A quantum dot of 21 unit cubes in three layers

Layer 1:
· · A B · ·
· · C · D ·
E F G H I J

Layer 2:
· K L · · ·
· · M N · ·
O P Q R S ·

Layer 3:
· · · · · ·
· · · · · ·
· T U · · ·

Layers are stacked along z, with x to the right and y up the page. Bound the lowest eigenvalue λ of the continuum −∇² in the union of A to U, with ψ = 0 on its surface. How is the kinetic energy shared between the directions?

Bounds, including the ranges in percent, are rounded outwards (lower ones down, upper ones up). Gaps and those ranges come from the printed bounds.

Enlarging the dot lowers λ, so the enclosing 6×3×3 box gives λ ≥ π²(1/36 + 1/9 + 1/9) ≥ 2.467. The ball of the same volume 21, with a radius just under 1.7115, lies lower too (Faber–Krahn), so λ ≥ π²/1.7115² ≥ 3.369. Along a wall-to-wall chord of length ℓ, the kinetic energy is at least π²/ℓ² per unit probability. Summed over the axis-parallel chords through a point, 1/ℓ² is 1/36 + 1/9 + 1/9 = 1/4 in G; 1/25 + 1/9 + 1/9 = 59/225 in Q; 1/36 + 1/4 + 1/4 = 19/36 in I; 1/25 + 1/4 + 1/4 = 27/50 in R; 1/9 + 1/4 + 1/4 = 11/18 in A, L and M; 1/36 + 1/9 + 1 = 41/36 in F; and no less in B, C, D, E, H, J, K, N, O, P, S, T and U. So λ ≥ π²/4 ≥ 2.467.

A plane section, which costs at least its own lowest level (certified separately), can replace two of the chords. Each cube then pays for its section and for the chord normal to it.

normal | sections and their lower bounds | a cheapest cube | λ ≥
x | ACGLMQU 3.47; DIS, HNR 9.58; FPT 10.96; EO 12.33; B, J, K 19.73 | G: 3.47 + π²/36 | 3.74
y | EFGHIJOPQRSTU 2.19; ABKL 8.58; CMN 9.58; D 19.73 | G: 2.19 + π²/9 | 3.28
z | KLMNOPQRS 4.28; ABCDEFGHIJ 7.71; TU 12.33 | P: 4.28 + π²/9 | 5.37

The inscribed 5×1×2 box EFGHIOPQRS gives λ ≤ 129π²/100 ≤ 12.74. A better trial state mixes the normalized ground states of four boxes, each extended by zero: u₁ on EFGHIOPQRS (5×1×2, level 12.74), u₂ on ACGLMQ (1×3×2, level 13.44), u₃ on FGPQTU (2×1×3, level 13.44) and u₄ on MNQR (2×2×1, level 14.81). Where they overlap, (∫uᵢuⱼ, ∫∇uᵢ·∇uⱼ) is (0.202, 0.800) for u₁u₂; (0.597, 6.80) for u₁u₃; (0.265, 1.42) for u₁u₄; (0.174, 0.812) for u₂u₃; (0.291, 1.77) for u₂u₄; (0.136, 0.151) for u₃u₄. These are rounded to the safe side, and ψ = 10u₁ + 10u₂ + 5u₃ + 8u₄ has ∫ψ² ≥ 506.34 and ∫|∇ψ|² ≤ 5345.52, so λ ≤ 10.56.

Hersch's method gives each shared face its own number p, and adds p∫ψ² over that face to the energy on one side and −p∫ψ² on the other, which changes nothing in total. Each cube then separates into intervals with these Robin coefficients at their ends (∞ at walls), and λ is at least the lowest cube's level. The table gives each interval's two coefficients and its ground state, with rounded constants and coordinates measured within the cube, and adds up the exact levels, each rounded down.

cube | x ends: ground state | y | z | level ≥
A | (∞, 3.4): sin(2.51x) | (−0.8, ∞): sin(0.759(1−y)) | (∞, −0.5): sin(1.17z) | 6.28 + 0.57 + 1.35 = 8.20
B | (−3.4, ∞): sinh(3.39(1−x)) | (∞, ∞): sin(πy) | (∞, ∞): sin(πz) | −11.51 + 9.86 + 9.86 = 8.21
C | (∞, ∞): sin(πx) | (−1.2, 0.8): cosh(1.24(1−y) + 0.76) | (∞, −1.1): sinh(0.553z) | 9.86 − 1.55 − 0.31 = 8.00
D | (∞, ∞): sin(πx) | (−3.4, ∞): sinh(3.39(1−y)) | (∞, ∞): sin(πz) | 9.86 − 11.51 + 9.86 = 8.21
E | (∞, −1.8): sinh(1.68x) | (∞, ∞): sin(πy) | (∞, −0.6): sin(1.05z) | −2.82 + 9.86 + 1.10 = 8.14
F | (1.8, −1.9): cosh(1.90x + 1.8) | (∞, ∞): sin(πy) | (∞, −0.3): sin(1.35z) | −3.62 + 9.86 + 1.82 = 8.06
G | (1.9, 1.1): cos(1.52x − 0.90) | (∞, 1.2): sin(2.09y) | (∞, −0.5): sin(1.17z) | 2.31 + 4.37 + 1.35 = 8.03
H | (−1.1, 1): cosh(1.11(1−x) + 1.5) | (∞, ∞): sin(πy) | (∞, −1.1): sinh(0.553z) | −1.24 + 9.86 − 0.31 = 8.31
I | (−1, 3.4): sinh(0.751(1−x) + 0.22) | (∞, 3.4): sin(2.51y) | (∞, 0): sin(πz/2) | −0.57 + 6.28 + 2.46 = 8.17
J | (−3.4, ∞): sinh(3.39(1−x)) | (∞, ∞): sin(πy) | (∞, ∞): sin(πz) | −11.51 + 9.86 + 9.86 = 8.21
K | (∞, −3.4): sinh(3.39x) | (∞, ∞): sin(πy) | (∞, ∞): sin(πz) | −11.51 + 9.86 + 9.86 = 8.21
L | (3.4, ∞): sin(2.51(1−x)) | (−1.4, ∞): sinh(1.14(1−y)) | (0.5, ∞): sin(1.84(1−z)) | 6.28 − 1.31 + 3.37 = 8.34
M | (∞, 1.5): sin(2.17x) | (−1, 1.4): sinh(0.942(1−y) + 0.82) | (1.1, ∞): sin(2.06(1−z)) | 4.72 − 0.89 + 4.24 = 8.07
N | (−1.5, ∞): sinh(1.29(1−x)) | (−1, ∞): (1−y) | (∞, ∞): sin(πz) | −1.66 + 9.86 = 8.20
O | (∞, −2.3): sinh(2.25x) | (∞, ∞): sin(πy) | (0.6, ∞): sin(1.88(1−z)) | −5.06 + 9.86 + 3.53 = 8.33
P | (2.3, −1.7): sinh(1.68x + 0.93) | (∞, ∞): sin(πy) | (0.3, 1.2): cos(1.10z − 0.27) | −2.83 + 9.86 + 1.20 = 8.23
Q | (1.7, 0.8): cos(1.40x − 0.88) | (∞, 1): sin(2.03y) | (0.5, 2.5): sin(1.40(1−z) + 0.51) | 1.96 + 4.11 + 1.96 = 8.03
R | (−0.8, 2.1): sinh(0.516(1−x) + 0.25) | (∞, 1): sin(2.03y) | (1.1, ∞): sin(2.06(1−z)) | −0.27 + 4.11 + 4.24 = 8.08
S | (−2.1, ∞): sinh(2.03(1−x)) | (∞, ∞): sin(πy) | (0, ∞): cos(πz/2) | −4.12 + 9.86 + 2.46 = 8.20
T | (∞, −1.3): sinh(0.978x) | (∞, ∞): sin(πy) | (−1.2, ∞): sinh(0.790(1−z)) | −0.96 + 9.86 − 0.63 = 8.27
U | (1.3, ∞): sin(2.12(1−x)) | (∞, ∞): sin(πy) | (−2.5, ∞): sinh(2.46(1−z)) | 4.49 + 9.86 − 6.08 = 8.27

Hence λ ≥ 8.00, set by C, which beats the planes' 5.37. Subdividing tightens this. Each row below uses the optimal p on its grid for the lower bound, and Rayleigh–Ritz with piecewise triquadratic functions for the upper one. Graded parts grow as 1:3:5 from both ends.

parts per side | numbers p | functions | lower | upper | gap/upper | time
1 | 28 | 57 | 8.09 | 9.39 | 14% | 20 ms
2 equal | 364 | 843 | 8.36 | 9.17 | 8.8% | 80 ms
4 equal | 3472 | 8631 | 8.67 | 9.07 | 4.4% | 1.0 s
4 graded | 3472 | 8631 | 8.78 | 9.05 | 3.0% | 1.2 s
6 graded | 12348 | 31427 | 8.89 | 9.03 | 1.6% | 10 s

Let T be the ground state's kinetic energy along one axis. Multiplying that term by t is the same as dividing lengths along the axis by √t, and the new level is at most 9.03 + (t − 1)T.

axis | t | lower | upper | hence
x | 0.64 | 7.65 | 7.87 | T ≤ 3.84
x | 1.44 | 9.59 | 9.88 | T ≥ 1.27
y | 0.64 | 7.07 | 7.26 | T ≤ 5.45
y | 1.44 | 10.13 | 10.44 | T ≥ 2.50
z | 0.64 | 7.71 | 7.96 | T ≤ 3.67
z | 1.44 | 9.80 | 10.08 | T ≥ 1.75

With 8.89 ≤ λ ≤ 9.03, T is 14% to 44% of λ along x (the best trial state has 26.9%), 27% to 62% of λ along y (the best trial state has 43.9%) and 19% to 42% of λ along z (the best trial state has 29.2%).